The transverse-field Ising model on a ring of 6, at Γ = 1

With Pauli matrices on 6 sites, H = C − Γ Σ Xᵢ and C = Σ J ZᵢZⱼ over 6 bonds:
J = 1 on 1–6, 2–3, 4–5
J = −1 on 1–2, 3–4, 5–6
Bound the lowest energy E₀.

Bounds are rounded outwards (lower ones down, upper ones up), and the values g(b) are rounded down before they are summed. Errors come from the printed bounds.

C is least, −4, in 12 configurations, such as {1,2} down, which frustrates 4–5. So −4 − 6×1 = −10 ≤ E₀ ≤ −6, the energy with every X = 1. Give each site half of its bonds' energy, of size at most ½Σ|J|. Xᵢ anticommutes with that, so E₀ ≥ −6×√(1² + 1²) ≥ −8.486. That ignores frustration. Sharing out only 0.9C, and bounding the rest by C's minimum, E₀ ≥ −0.1×4 − 6×√(1² + 0.9²) ≥ −8.473.

No off-diagonal element is positive, so E₀ ≥ min Hψ/ψ over configurations, for any ψ > 0 (Barta). Take ψ = r^(C/2) with r = 0.644. If flipping site i raises C by 2bᵢ, then Hψ/ψ = Σ g(bᵢ) with g(b) = −b/2 − 0.644ᵇ, which is at least −1.415 at b = 2, −1 at 0, −1.412 at −2. The worst configuration at each value of C:
C | configurations | down spins of the worst | Hψ/ψ
−4 | 12 | {1,2} | 4g(2) + 2g(0) ≥ −7.66
0 | 40 | {1,2,3} | 2g(2) + 2g(0) + 2g(−2) ≥ −7.654
4 | 12 | {2,3} | 2g(0) + 4g(−2) ≥ −7.648
So Barta's bound is E₀ ≥ −7.66.

The eigenvector certifies −7.46411 ≤ E₀ ≤ −7.46410. It has mean X ≈ 0.79, and weight ≈ 0.70 on the 12 minima of C. Optimized Barta and Rayleigh bounds, with sizes counted after symmetry, and errors from that upper end relative to the 1.4641 that it gains below −6:
  log ψ ∝ C (1 parameter): −7.657 (13%) and −7.437 (1.9%)
  a weight per bond (2 parameters): −7.657 (13%) and −7.437 (1.9%)
  + ZᵢZⱼ at distance 2 (3 parameters): −7.476 (0.81%) and −7.46380 (0.020%)
  + all ZᵢZⱼ (4 parameters): −7.476 (0.81%) and −7.46380 (0.020%)
Minimizing ⟨H⟩ subject only to ⟨O†O⟩ ≥ 0 needs no enumeration. It gives −7.626 (11%; 13 moments) with O spanned by 1 and single Paulis, −7.626 (11%; 20 moments) with bond ZZ too and −7.484 (1.4%; 79 moments) with all bond strings.

The two simple lower bounds at other fields, each retuned, with wC shared out among the sites and the rest bounded by C's minimum:
Γ | w | anticommutation ≥ | r | Barta ≥ | E₀ ≤
0.25 | 0.2 | −5.13 | 0.36 | −4.63 | −4.59
3 | 1 | −18.98 | 0.849 | −18.65 | −18.50
10 | 1 | −60.30 | 0.9513 | −60.21 | −60.15